A sum of squares for ten Majorana fermions with seven couplings

The γᵢ are Hermitian, with γᵢγⱼ + γⱼγᵢ = 2δᵢⱼ, and act on 32 states, of both fermion parities. A string is a Hermitian product such as iγ₁γ₂, and squares to 1. Enclose the lowest eigenvalue E₀ of
  (a) H = −2iγ₅γ₇ + γ₁γ₃γ₅γ₈ + 4γ₂γ₃γ₇γ₁₀ − 3γ₂γ₄γ₇γ₉ + 3γ₃γ₆γ₈γ₉ + 3γ₃γ₇γ₈γ₁₀ − γ₄γ₇γ₈γ₉
  (b) H = −2iγ₅γ₇ + 2γ₁γ₃γ₅γ₈ + γ₂γ₃γ₇γ₁₀ − 2γ₂γ₄γ₇γ₉ − γ₃γ₆γ₈γ₉ − 2γ₃γ₇γ₈γ₁₀ + 2γ₄γ₇γ₈γ₉

Bounds are rounded outwards (lower ones down, upper ones up). Unless stated otherwise, percentages come from the rounded numbers as printed.

(a) Giving each term its own lowest eigenvalue, E₀ ≥ −17. The aim is to write the energy as a constant plus squares A†A, whose means cannot be negative. Take
  A₁ = 6 − 2iγ₅γ₇ + 2γ₁γ₃γ₅γ₈ + 3γ₂γ₃γ₇γ₁₀ − 4γ₄γ₇γ₈γ₉
    A₁² = 69 − 24iγ₅γ₇ + 24γ₁γ₃γ₅γ₈ + 36γ₂γ₃γ₇γ₁₀ − 48γ₄γ₇γ₈γ₉
  A₂ = 6 + 9γ₃γ₆γ₈γ₉ + 4γ₂γ₃γ₄γ₆γ₇γ₈ − 3γ₂γ₆γ₇γ₈γ₉γ₁₀
    A₂†A₂ = 142 + 108γ₃γ₆γ₈γ₉ − 72γ₂γ₄γ₇γ₉ + 54γ₂γ₃γ₇γ₁₀ + 24γ₃γ₄γ₉γ₁₀
  A₃ = 3γ₇ + iγ₅ − γ₂γ₄γ₉ − γ₄γ₈γ₉ + γ₂γ₃γ₁₀ − 3γ₃γ₈γ₁₀
    A₃†A₃ = 22 − 6iγ₅γ₇ − 6γ₂γ₄γ₇γ₉ + 6γ₄γ₇γ₈γ₉ + 6γ₂γ₃γ₇γ₁₀ + 18γ₃γ₇γ₈γ₁₀ − 4γ₃γ₄γ₉γ₁₀
Let W = 3A₁² + 2A₂†A₂ + 12A₃†A₃, and compare it with the energy term by term:
operator | coefficient in W | in 72H
iγ₅γ₇ | 3·(−24) + 12·(−6) = −144 | −144
γ₁γ₃γ₅γ₈ | 3·24 = 72 | 72
γ₂γ₃γ₇γ₁₀ | 3·36 + 2·54 + 12·6 = 288 | 288
γ₂γ₄γ₇γ₉ | 2·(−72) + 12·(−6) = −216 | −216
γ₃γ₆γ₈γ₉ | 2·108 = 216 | 216
γ₃γ₇γ₈γ₁₀ | 12·18 = 216 | 216
γ₄γ₇γ₈γ₉ | 3·(−48) + 12·6 = −72 | −72
γ₃γ₄γ₉γ₁₀ | 2·24 + 12·(−4) = 0 | 0
1 | 3·69 + 2·142 + 12·22 = 755 | 0
So 72H = W − 755. As ⟨W⟩ ≥ 0, E₀ ≥ −755/72 ≥ −10.4862.

For an upper bound, start from the uniform mixture with γ₁γ₃γ₅γ₈ = γ₃γ₆γ₈γ₉ = γ₃γ₇γ₈γ₁₀ = −1. With c = cos θ and s = sin θ, U = exp(iθG/2) has U†PU = cP + i·sPG if P anticommutes with G. Apply U in turn for
  G = iγ₂γ₈, c₁ = 15/17, s₁ = −8/17
  G = iγ₁γ₃γ₄γ₅γ₇γ₉, c₂ = 3/5, s₂ = 4/5
  G = iγ₂γ₃γ₄γ₈γ₉γ₁₀, c₃ = 24/25, s₃ = −7/25
  G = γ₃γ₅γ₈γ₁₀, c₄ = 12/13, s₄ = −5/13
Only products of the fixed strings have nonzero means in the starting state, so ⟨iγ₅γ₇⟩ = −c₁c₃s₄ + s₁s₂s₃s₄ = 1576/5525, ⟨γ₁γ₃γ₅γ₈⟩ = −c₁c₂c₄ = −108/221, ⟨γ₂γ₃γ₇γ₁₀⟩ = s₁c₃ + c₁s₂s₃ = −276/425, ⟨γ₂γ₄γ₇γ₉⟩ = −s₁s₂c₃ − c₁s₃ = 1293/2125, ⟨γ₃γ₆γ₈γ₉⟩ = −c₁c₃ + s₁s₂s₃ = −1576/2125, ⟨γ₃γ₇γ₈γ₁₀⟩ = −c₁c₃c₄ + s₁s₂s₃c₄ = −18912/27625, ⟨γ₄γ₇γ₈γ₉⟩ = c₁s₂c₃c₄ − s₁s₃c₄ = 2784/5525. This gives ⟨H⟩ = −2·(1576/5525) − 108/221 + 4·(−276/425) − 3·(1293/2125) + 3·(−1576/2125) + 3·(−18912/27625) − 2784/5525 ≤ −10.2648.

Hence −10.4862 ≤ E₀ ≤ −10.2648, a gap of 2.2% of the trial energy's depth below the spectrum's mean (at 0). Numerically (uncertified) E₀ ≈ −10.3964, so the upper bound has 59% of the slack. Of the unrounded lower bound's slack in the ground state, in shares rounded to add up, the squares in turn hold 49%, 42%, 9%.

(b) Term by term, E₀ ≥ −12. Take
  A₁ = 6 − 8γ₃γ₇γ₈γ₁₀ − 3iγ₃γ₅γ₈γ₁₀ + 4γ₂γ₃γ₄γ₈γ₉γ₁₀
    A₁†A₁ = 125 − 96γ₃γ₇γ₈γ₁₀ − 48iγ₅γ₇ − 64γ₂γ₄γ₇γ₉
  A₂ = 3 − iγ₅γ₇ + 2γ₁γ₃γ₅γ₈ + γ₂γ₃γ₇γ₁₀ + 2γ₄γ₇γ₈γ₉
    A₂² = 19 − 6iγ₅γ₇ + 12γ₁γ₃γ₅γ₈ + 6γ₂γ₃γ₇γ₁₀ + 12γ₄γ₇γ₈γ₉
  A₃ = 4 − 2γ₂γ₄γ₇γ₉ − 3γ₃γ₆γ₈γ₉
    A₃² = 29 − 16γ₂γ₄γ₇γ₉ − 24γ₃γ₆γ₈γ₉
Let W = A₁†A₁ + 8A₂² + 2A₃²:
operator | in W | in 48H
iγ₅γ₇ | −48 + 8·(−6) = −96 | −96
γ₁γ₃γ₅γ₈ | 8·12 = 96 | 96
γ₂γ₃γ₇γ₁₀ | 8·6 = 48 | 48
γ₂γ₄γ₇γ₉ | −64 + 2·(−16) = −96 | −96
γ₃γ₆γ₈γ₉ | 2·(−24) = −48 | −48
γ₃γ₇γ₈γ₁₀ | −96 | −96
γ₄γ₇γ₈γ₉ | 8·12 = 96 | 96
1 | 125 + 8·19 + 2·29 = 335 | 0
So 48H = W − 335. Thus E₀ ≥ −335/48 ≥ −6.9792.

For an upper bound, start from the uniform mixture with γ₁γ₃γ₅γ₈ = −1, γ₃γ₆γ₈γ₉ = γ₃γ₇γ₈γ₁₀ = 1. Apply U in turn for
  G = iγ₁γ₃γ₄γ₅γ₇γ₉, c₁ = 21/29, s₁ = −20/29
  G = iγ₂γ₃γ₄γ₆γ₇γ₈, c₂ = 15/17, s₂ = −8/17
  G = γ₃γ₅γ₈γ₁₀, c₃ = 12/13, s₃ = 5/13
Then ⟨iγ₅γ₇⟩ = c₂s₃ = 75/221, ⟨γ₁γ₃γ₅γ₈⟩ = −c₁c₃ = −252/377, ⟨γ₂γ₃γ₇γ₁₀⟩ = −s₁s₂ = −160/493, ⟨γ₂γ₄γ₇γ₉⟩ = −s₂ = 8/17, ⟨γ₃γ₆γ₈γ₉⟩ = c₂ = 15/17, ⟨γ₃γ₇γ₈γ₁₀⟩ = c₂c₃ = 180/221, ⟨γ₄γ₇γ₈γ₉⟩ = s₁c₂c₃ = −3600/6409. This gives ⟨H⟩ = −2·(75/221) + 2·(−252/377) − 160/493 − 2·(8/17) − 15/17 − 2·(180/221) + 2·(−3600/6409) ≤ −6.9160.

Hence −6.9792 ≤ E₀ ≤ −6.9160, a gap of 0.91% of the trial energy's depth below the spectrum's mean (at 0). Numerically E₀ ≈ −6.9481, so the upper bound has 51% of the slack. The squares hold 18%, 36%, 46%.